Ground state of a quantum tree with five Dirichlet ends

The wires are CE, DF, GI, CO of length 2; BC, EH, DO, FO, GO of length 3; AB, BD, FG, EO of length 6. On each, the Hamiltonian is −d²/dx². At an end marked O, ψ = 0. At the vertices A to I, ψ is continuous and its outgoing slopes add up to zero. Bound the lowest level λ₁.

Bounds are rounded outwards (lower ones down, upper ones up), and the tabulated energies are rounded up. Gaps come from the printed bounds.

The total length is 47, and cutting AB, EH or GI would isolate a part from O, so rearrangement onto an interval with one free end gives λ₁ ≥ π²/8836 ≥ 0.00111.

The torsion function w solves −w″ = 1. Its vertex values, named after the vertices, obey Σ(own − neighbour's)/ℓ = Σℓ/2, summed over a vertex's wires, of lengths ℓ:

A − B = 18
−A + 4B − 2C − D = 45
−2B + 8C − 3E = 21
−B + 6D − 3F = 33
−3C + 6E − 2H = 33
−3D + 6F − G = 33
−F + 6G − 3I = 33
−2E + 2H = 9
−G + I = 2

So (A, B, C, D, E, F, G, H, I) = (28389, 20325, 11160, 10431, 13074, 9159, 8877, 15090, 9773)/448.

wire | ℓ | w, with x from the first end | maximum | ∫w | ∫w²
AB | 6 | 28389/448 − x²/2 | 63.37 at A | 344.2 | 19919.5
BC | 3 | 20325/448 − 2383x/448 − x²/2 | 45.37 at B | 107.7 | 3969.1
BD | 6 | 20325/448 − 305x/448 − x²/2 | 45.37 at B | 224.0 | 8614.0
CE | 2 | 1395/56 + 1405x/448 − x²/2 | 29.18 at E | 54.8 | 1502.4
DF | 2 | 10431/448 − 47x/112 − x²/2 | 23.28 at D | 44.4 | 986.8
EH | 3 | 6537/224 + 3x − x²/2 | 33.68 at H | 96.5 | 3112.6
FG | 6 | 9159/448 + 1297x/448 − x²/2 | 24.63 at x = 1297/448 | 138.8 | 3220.8
GI | 2 | 8877/448 + 2x − x²/2 | 21.81 at I | 42.3 | 895.2
CO | 2 | 1395/56 − 1283x/112 − x²/2 | 24.91 at C | 25.6 | 430.6
DO | 3 | 10431/448 − 2805x/448 − x²/2 | 23.28 at D | 37.2 | 596.5
EO | 6 | 6537/224 − 835x/448 − x²/2 | 29.18 at E | 105.5 | 2293.4
FO | 3 | 9159/448 − 2381x/448 − x²/2 | 20.44 at F | 32.9 | 466.0
GO | 3 | 8877/448 − 2287x/448 − x²/2 | 19.81 at G | 32.0 | 439.2

For a positive function, the least value of −w″/w is a lower bound (Barta), so λ₁ ≥ 1/max w ≥ 0.01578. As a trial state, w gives λ₁ ≤ ∫w/∫w² ≈ 1286/46446, at most 0.02769.

Grounding one more vertex (ψ = 0 there) gives a lowest level of at most λ₂. The new torsion function peaks at 28.31 for A, 1005/46 for B, 45.40 for C, 53.26 for D, 53.74 for E, 58.59 for F, 62.31 for G, 58.57 for H and 62.76 for I. With B grounded it has A = 18, C = 210/23, D = 13, E = 399/23, F = 15, G = 18, H = 1005/46, I = 20 and peaks at H, so Barta gives λ₂ ≥ 0.0457.

With more digits, the energy of w is 1285.80/46446.3 ≈ 0.0276836, and its variance is 47/46446.3 − 0.0276836² ≈ 0.00024554. Temple's bound is 0.0276836 − 0.00024554/(0.0457 − 0.0276836), so λ₁ ≥ 0.01405, no better than Barta's 0.01578. Each further step solves −v″ = w and replaces w by v. The table gives its energy and variance, and Temple's bound both with λ₂ ≥ 0.0457 and with λ₂ ≥ 0.0613, which an exact count of levels proves.

step | upper | variance | lower, with 0.0457 | with 0.0613 | smaller gap/upper | time so far
1 | 0.027684 | 0.00024554 | 0.01405 | 0.02037 | 26% | <1 ms
2 | 0.024601 | 2.13×10⁻⁵ | 0.02359 | 0.02402 | 2.4% | 2 ms
3 | 0.02413035 | 3.174×10⁻⁶ | 0.023983 | 0.024044 | 0.36% | 4 ms
4 | 0.0240601 | 4.7×10⁻⁷ | 0.024038 | 0.024047 | 0.054% | 6 ms